A sum of squares for a Heisenberg magnet on a graph of eight sites and ten bonds

Site i has spin sᵢ and spin vector Sᵢ (ħ = 1). Enclose the lowest eigenvalue E₀ of
  (a) H = S₁·S₂ + 5S₁·S₃ + 5S₂·S₄ + S₃·S₄ + 2S₃·S₅ + 2S₃·S₆ + 2S₄·S₇ + 2S₄·S₈ + 2S₅·S₆ + 2S₇·S₈, with all spins 1/2
  (b) H = 2S₁·S₂ + 3S₁·S₃ + 3S₂·S₄ + 3S₃·S₄ + 3S₃·S₅ + 3S₃·S₆ + 3S₄·S₇ + 3S₄·S₈ + S₅·S₆ + S₇·S₈, with all spins 1/2

Bounds are rounded outwards (lower ones down, upper ones up). Percentages come from the rounded numbers as printed.

(a) The aim is to write the energy as a constant plus squares A†A, whose means cannot be negative. Write [i j] for 4Sᵢ·Sⱼ. For spins ½, [i j]² = 3 − 2[i j] and [i j][j k] + [j k][i j] = 2[i k]. H is unchanged by the site permutations (1 2)(3 4)(5 7 6 8) and (5 6). Average the ground state over the group that these generate, and write ≃ between operators that then have equal means. Let K = 4H ≃ [1 2] + 10[1 3] + [3 4] + 8[3 5] + 4[5 6], and take
  A₁ = 6[1 4] + 6[3 4] + [4 7] + [4 8]
    A₁² = 222 − 72[1 4] + 72[1 3] + 12[1 7] + 12[1 8] − 72[3 4] + 12[3 7] + 12[3 8] − 2[4 7] + 2[7 8] − 2[4 8] ≃ 222 − 72[1 4] + 72[1 3] + 24[1 7] − 72[3 4] + 24[3 7] − 4[3 5] + 2[5 6]
  A₂ = [3 7] + [3 8]
    A₂² = 6 − 2[3 7] + 2[7 8] − 2[3 8] ≃ 6 − 4[3 7] + 2[5 6]
  A₃ = 10 + 3[2 4] + [3 4] + 3[4 7] + 3[4 8]
    A₃² = 184 + 42[2 4] + 18[3 4] + 42[4 7] + 42[4 8] + 6[2 3] + 18[2 7] + 18[2 8] + 6[3 7] + 6[3 8] + 18[7 8] ≃ 184 + 42[1 3] + 18[3 4] + 84[3 5] + 6[1 4] + 36[1 5] + 12[3 7] + 18[5 6]
  A₄ = 10 + [1 2] + 3[2 4] − 2[2 7] − [2 8]
    A₄² = 145 + 18[1 2] + 42[2 4] − 48[2 7] − 22[2 8] + 6[1 4] − 4[1 7] − 2[1 8] − 12[4 7] − 6[4 8] + 4[7 8] ≃ 145 + 18[1 2] + 42[1 3] − 70[1 5] + 6[1 4] − 6[1 7] − 18[3 5] + 4[5 6]
Let W = A₁² + 28A₂² + 8A₃² + 4A₄², and compare it with the energy term by term:
operator | coefficient in W | in 72K
[1 2] | 4·18 = 72 | 72
[1 3] | 72 + 8·42 + 4·42 = 576 | 720
[3 4] | −72 + 8·18 = 72 | 72
[3 5] | −4 + 8·84 + 4·(−18) = 596 | 576
[5 6] | 2 + 28·2 + 8·18 + 4·4 = 218 | 288
[1 4] | −72 + 8·6 + 4·6 = 0 | 0
[1 7] | 24 + 4·(−6) = 0 | 0
[3 7] | 24 + 28·(−4) + 8·12 = 8 | 0
[1 5] | 8·36 + 4·(−70) = 8 | 0
1 | 222 + 28·6 + 8·184 + 4·145 = 2442 | 0
So 72K ≃ W − 2442 + 144[1 3] − 20[3 5] + 70[5 6] − 8[3 7] − 8[1 5]. As ⟨W⟩ ≥ 0 and each bracket is −3 or 1, 4E₀ ≥ (−2442 − 432 − 20 − 210 − 8 − 8)/72 = −130/3 ≥ −43.3334.

For an upper bound, take 5a + b, where a = (1,3)(2,4)(5,6)(7,8), b = (1,2)(3,4)(5,6)(7,8) are products of singlets (↑↓ − ↓↑)/√2. Between two of them, Sᵢ·Sⱼ is −3/4 or 3/4 times the overlap if their bonds link i to j in an odd or even number of steps, and otherwise 0. So
  ⟨a|H|a⟩ = (3/4)(−5 − 5 − 2 − 2) = −21/2
  ⟨a|b⟩ = 1/2, ⟨a|H|b⟩ = (3/8)(−1 − 5 − 5 − 1 − 2 − 2) = −6
  ⟨b|H|b⟩ = (3/4)(−1 − 1 − 2 − 2) = −9/2
and ⟨H⟩ = [25·(−21/2) + 10·(−6) − 9/2]/[25 + 10·(1/2) + 1] = −327/31 ≤ −10.5483.

Hence −10.8334 ≤ E₀ ≤ −10.5483, a gap of 2.7% of the trial energy's depth below the spectrum's mean (at 0). Numerically (uncertified) E₀ ≈ −10.5826, so the lower bound has 88% of the slack.

(b) Average as before. Let K = 4H ≃ 2[1 2] + 6[1 3] + 3[3 4] + 12[3 5] + 2[5 6], and take
  A₁ = 21 + [1 4] + 4[2 4] + 2[3 4] + 4[4 7] + 5[4 8]
    A₁² = 627 + 40[1 4] + 136[2 4] + 76[3 4] + 136[4 7] + 160[4 8] + 8[1 2] + 4[1 3] + 8[1 7] + 10[1 8] + 16[2 3] + 32[2 7] + 40[2 8] + 16[3 7] + 20[3 8] + 40[7 8] ≃ 627 + 56[1 4] + 140[1 3] + 76[3 4] + 296[3 5] + 8[1 2] + 18[1 7] + 72[1 5] + 36[3 7] + 40[5 6]
  A₂ = 9 + 3[1 2] − 2[2 3] + [2 4] − [2 7] − 2[2 8]
    A₂² = 138 + 36[1 2] − 44[2 3] + 16[2 4] − 20[2 7] − 44[2 8] − 12[1 3] + 6[1 4] − 6[1 7] − 12[1 8] − 4[3 4] + 4[3 7] + 8[3 8] − 2[4 7] − 4[4 8] + 4[7 8] ≃ 138 + 36[1 2] − 38[1 4] + 4[1 3] − 64[1 5] − 18[1 7] − 4[3 4] + 12[3 7] − 6[3 5] + 4[5 6]
Let W = A₁² + A₂²:
operator | in W | in 24K
[1 2] | 8 + 36 = 44 | 48
[1 3] | 140 + 4 = 144 | 144
[3 4] | 76 − 4 = 72 | 72
[3 5] | 296 − 6 = 290 | 288
[5 6] | 40 + 4 = 44 | 48
[1 4] | 56 − 38 = 18 | 0
[1 7] | 18 − 18 = 0 | 0
[1 5] | 72 − 64 = 8 | 0
[3 7] | 36 + 12 = 48 | 0
1 | 627 + 138 = 765 | 0
So 24K ≃ W − 765 + 4[1 2] − 2[3 5] + 4[5 6] − 18[1 4] − 8[1 5] − 48[3 7]. Thus 4E₀ ≥ (−765 − 12 − 2 − 12 − 18 − 8 − 48)/24 = −865/24 ≥ −36.0417.

For an upper bound, take the state with
  S₁ + S₄ + S₅ + S₆ (spin 2) and S₂ + S₃ + S₇ + S₈ (spin 2) coupled to spin 0, with scalar product −6
In a group of sites at its largest spin p, Sᵢ acts as sᵢ/p times the group's spin, and an inner bond gives sᵢsⱼ. This gives ⟨H⟩ = 2·(−3/8) + 3·(−3/8) + 3·(−3/8) + 3·(−3/8) + 3·(−3/8) + 3·(−3/8) + 3·(−3/8) + 3·(−3/8) + 1/4 + 1/4 = −65/8 = −8.125.

Hence −9.0105 ≤ E₀ ≤ −8.125, a gap of 11% of the trial energy's depth below the spectrum's mean (at 0). Numerically E₀ ≈ −8.4958, so the lower bound has 58% of the slack.